A ring of 17 squares around 1/10 of a flux quantum

· A · · B C
D E F G H ·
I ○ ○ ○ J ·
K L M N O ·
P · Q · · ·

A flux f = 1/10 threads the hole ○, and the lettered unit squares are field-free, with Neumann walls. Bound the lowest eigenvalue λ₁ of the continuum magnetic Laplacian.

Bounds, including those on the difference between two levels, are rounded outwards (lower ones down, upper ones up). Gaps and that difference come from the printed bounds.

For an upper bound, let ψ have constant modulus, and let its phase change only across the strips from the hole to the outside: F, G, I, J, L and N of length 1; AE and MQ of length 2. They add like resistors, to Σ1/length = 7, so λ₁ ≤ (π/5)²/(17×7) ≤ 0.00332.

From below, split ψ into its means on the squares and a remainder, which costs at least π². That gives 1/λ₁ ≤ 1/a + 1/π², where a is the lowest level of the squares' graph Laplacian, with the phase π/5 on KL. Less 0.00193, that matrix has these Gaussian pivots:

square | neighbours | diagonal | pivot
A | E | 0.99807 | 0.998
B | C H | 1.99807 | 1.998
C | B | 0.99807 | 0.498
D | E I | 1.99807 | 1.998
E | A D F | 2.99807 | 1.496
F | E G | 1.99807 | 1.329
G | F H | 1.99807 | 1.246
H | B G J | 2.99807 | 1.192
I | D K | 1.99807 | 1.161
J | H O | 1.99807 | 1.134
K | I L P | 2.99807 | 2.118
L | K M | 1.99807 | 1.526
M | L N Q | 2.99807 | 2.343
N | M O | 1.99807 | 1.571
O | J N | 1.99807 | 0.451
P | K | 0.99807 | 0.270
Q | M | 0.99807 | 4.3×10⁻⁵

All 17 are positive, so a > 0.00193 and λ₁ ≥ 0.00192. On Crouzeix–Raviart triangles of diameter h:

h | edges | Liu's bound | linear Ritz | gap/Ritz | time
1 | 119 | 0.00210 | 0.00264 | 20% | 10 ms
1/2 | 442 | 0.00224 | 0.00246 | 8.9% | 30 ms
1/4 | 1700 | 0.002301 | 0.002388 | 3.6% | 60 ms
1/8 | 6664 | 0.002326 | 0.002361 | 1.5% | 0.2 s

Given Liu's bound on a higher level, Lehmann–Goerisch with quartic elements encloses two.

f | graph bound | given | λ₁ | λ₂ | strips' bound
1/16 | 0.000754 | λ₃ ≥ 0.248 | 0.0009159 to 0.0009161 | 0.1685 to 0.1686 | π²/7616 ≤ 0.00130
1/10 | 0.00192 | λ₃ ≥ 0.255 | 0.002343 to 0.002344 | 0.1610 to 0.1611 | π²/2975 ≤ 0.00332
1/8 | 0.00300 | λ₃ ≥ 0.261 | 0.003658 to 0.003659 | 0.1550 to 0.1551 | π²/1904 ≤ 0.00519
1/4 | 0.0118 | λ₃ ≥ 0.291 | 0.01454 to 0.01455 | 0.1207 to 0.1208 | π²/476 ≤ 0.0208
3/8 | 0.0265 | λ₃ ≥ 0.315 | 0.03237 to 0.03238 | 0.08681 to 0.08683 | 9π²/1904 ≤ 0.0467
7/16 | 0.0357 | λ₃ ≥ 0.322 | 0.04370 to 0.04371 | 0.07128 to 0.07129 | 7π²/1088 ≤ 0.0635
1/2 | 0.0444 | λ₃ ≥ 0.324 | 0.054769 to 0.054773 | 0.058807 to 0.058810 | π²/119 ≤ 0.0830

At f = 1/2 they avoid crossing by 0.00403 to 0.00405, and the lower quartic state has these probabilities, in percent and uncertified:

   ·  6.5    ·    · 13.9 14.9
 3.7  6.0  8.5 10.6 11.7    ·
 1.5    ○    ○    ○  9.0    ·
 0.2  0.2  1.4  3.9  6.5    ·
 0.1    ·  1.4    ·    ·    ·